Moments of a positive wave function for a linear rotor in an axial field

(a) A linear rotor has H = L² + V with V = −4 cos²θ, in units of its rotational constant. E₀ is its lowest energy with L_z = 2. Enclose E₀ by the method of Handy and Bessis, with no trial state.
(b) As in (a), with V = −16 cos²θ.

Bounds are rounded outwards (lower ones down, upper ones up). Gaps and percentages come from the rounded numbers as printed.

(a) Writing ψ = f(θ) sin²θ e^(2iϕ) turns H into −∇² + V on f, where ∇²f = f″ + 5f′ cot θ, with weight sin⁵θ, and V gains the constant 6. With c = cos θ ∈ [−1, 1] and the constant 6 included, V = 6 − 4c².

The lowest eigenfunction f is positive, so μₙ = (c²ⁿ, f) are moments of a positive measure; set μ₀ = 1. Moving H onto the test function gives Eμₙ = (Hc²ⁿ, f), which fixes each next moment.

Eμ₀ = 6μ₀ − 4μ₁ gives μ₁ = (6 − E)/4. As 1 − c² ≥ 0, μ₀ − μ₁ ≥ 0, that is E ≥ 2. As c² ≥ 0, μ₁ ≥ 0, that is E ≤ 6.

Eμ₁ = −2μ₀ + 20μ₁ − 4μ₂ gives μ₂ = (E² − 26E + 112)/16. As c²(1 − c²) ≥ 0, μ₁ − μ₂ ≥ 0, that is −E² + 22E − 88 ≥ 0. Its real zeros are near 5.2554 and 16.7. It is negative on [2, 5.25], so E₀ > 5.25. By Cauchy–Schwarz, μ₀μ₂ − μ₁² ≥ 0, that is E ≤ 38/7.

Eμ₂ = −12μ₁ + 42μ₂ − 4μ₃ gives μ₃ = (−E³ + 68E² − 1156E + 4416)/64. By Cauchy–Schwarz with weight 1 − c², (μ₀ − μ₁)(μ₂ − μ₃) − (μ₁ − μ₂)² ≥ 0, that is −11E³ + 260E² − 1100E + 96 ≥ 0. Its real zeros are near 0.0891, 5.392624 and 18.2. It is negative on [5.25, 5.3926], so E₀ > 5.3926. By Cauchy–Schwarz with weight c², μ₁μ₃ − μ₂² ≥ 0, that is −11E³ + 332E² − 2764E + 6976 ≥ 0. Its real zeros are near 5.395867, 6.39 and 18.4. It is negative on [5.3959, 38/7], so E₀ < 5.3959.

So 5.3926 ≤ E₀ ≤ 5.3959, a gap of 0.035% of the height above the bottom of the well (9.40). Numerically (uncertified) E₀ ≈ 5.39501. On the same scale the lower bounds 2.0000, 5.2500 and 5.3926 miss it by 36%, 1.5% and 0.026%, and the upper bounds 6.0000, 5.4286 and 5.3959 by 6.4%, 0.36% and 0.0095%.

(b) With c = cos θ ∈ [−1, 1] and the constant 6 included, V = 6 − 16c².

Eμ₀ = 6μ₀ − 16μ₁ gives μ₁ = (6 − E)/16. As 1 − c² ≥ 0, μ₀ − μ₁ ≥ 0, that is E ≥ −10. As c² ≥ 0, μ₁ ≥ 0, that is E ≤ 6.

Eμ₁ = −2μ₀ + 20μ₁ − 16μ₂ gives μ₂ = (E² − 26E + 88)/256. As c²(1 − c²) ≥ 0, μ₁ − μ₂ ≥ 0, that is −E² + 10E + 8 ≥ 0. Its real zeros are near −0.745 and 10.7. It is negative on [−10, −0.8], so E₀ > −0.8. By Cauchy–Schwarz, μ₀μ₂ − μ₁² ≥ 0, that is E ≤ 26/7.

Eμ₂ = −12μ₁ + 42μ₂ − 16μ₃ gives μ₃ = (−E³ + 68E² − 988E + 2544)/4096. By Cauchy–Schwarz with weight 1 − c², (μ₀ − μ₁)(μ₂ − μ₃) − (μ₁ − μ₂)² ≥ 0, that is −11E³ − 16E² + 2212E − 5712 ≥ 0. Its real zeros are near −16.0, 2.7387 and 11.8. It is negative on [−0.8, 2.73], so E₀ > 2.73. By Cauchy–Schwarz with weight c², μ₁μ₃ − μ₂² ≥ 0, that is −11E³ + 272E² − 1948E + 3760 ≥ 0. Its real zeros are near 3.11287, 8.16 and 13.5. It is negative on [3.113, 26/7], so E₀ < 3.113.

Eμ₃ = −30μ₂ + 72μ₃ − 16μ₄ gives μ₄ = (E⁴ − 140E³ + 5404E² − 61200E + 140928)/65536. By Cauchy–Schwarz with weight c² − c⁴, (μ₁ − μ₂)(μ₃ − μ₄) − (μ₂ − μ₃)² ≥ 0, that is −15E⁵ + 850E⁴ − 12900E³ + 37144E² + 330240E − 1046144 ≥ 0. Its real zeros are near −4.69, 3.01456, 10.5, 13.8 and 34.1. It is negative on [2.73, 3.014], so E₀ > 3.014. By Cauchy–Schwarz with weight c⁴, μ₂μ₄ − μ₃² ≥ 0, that is −5E⁵ + 422E⁴ − 12428E³ + 147592E² − 670464E + 988288 ≥ 0. Its real zeros are near 3.035173, 4.67 and 13.7. It is negative on [3.0352, 3.113], so E₀ < 3.0352.

So 3.0140 ≤ E₀ ≤ 3.0352, a gap of 0.11% of the height above the bottom of the well (19.0). Numerically (uncertified) E₀ ≈ 3.02762. On the same scale the lower bounds −10.0000, −0.8000, 2.7300 and 3.0140 miss it by 69%, 20%, 1.6% and 0.072%, and the upper bounds 6.0000, 3.7143, 3.1130 and 3.0352 by 16%, 3.6%, 0.45% and 0.040%.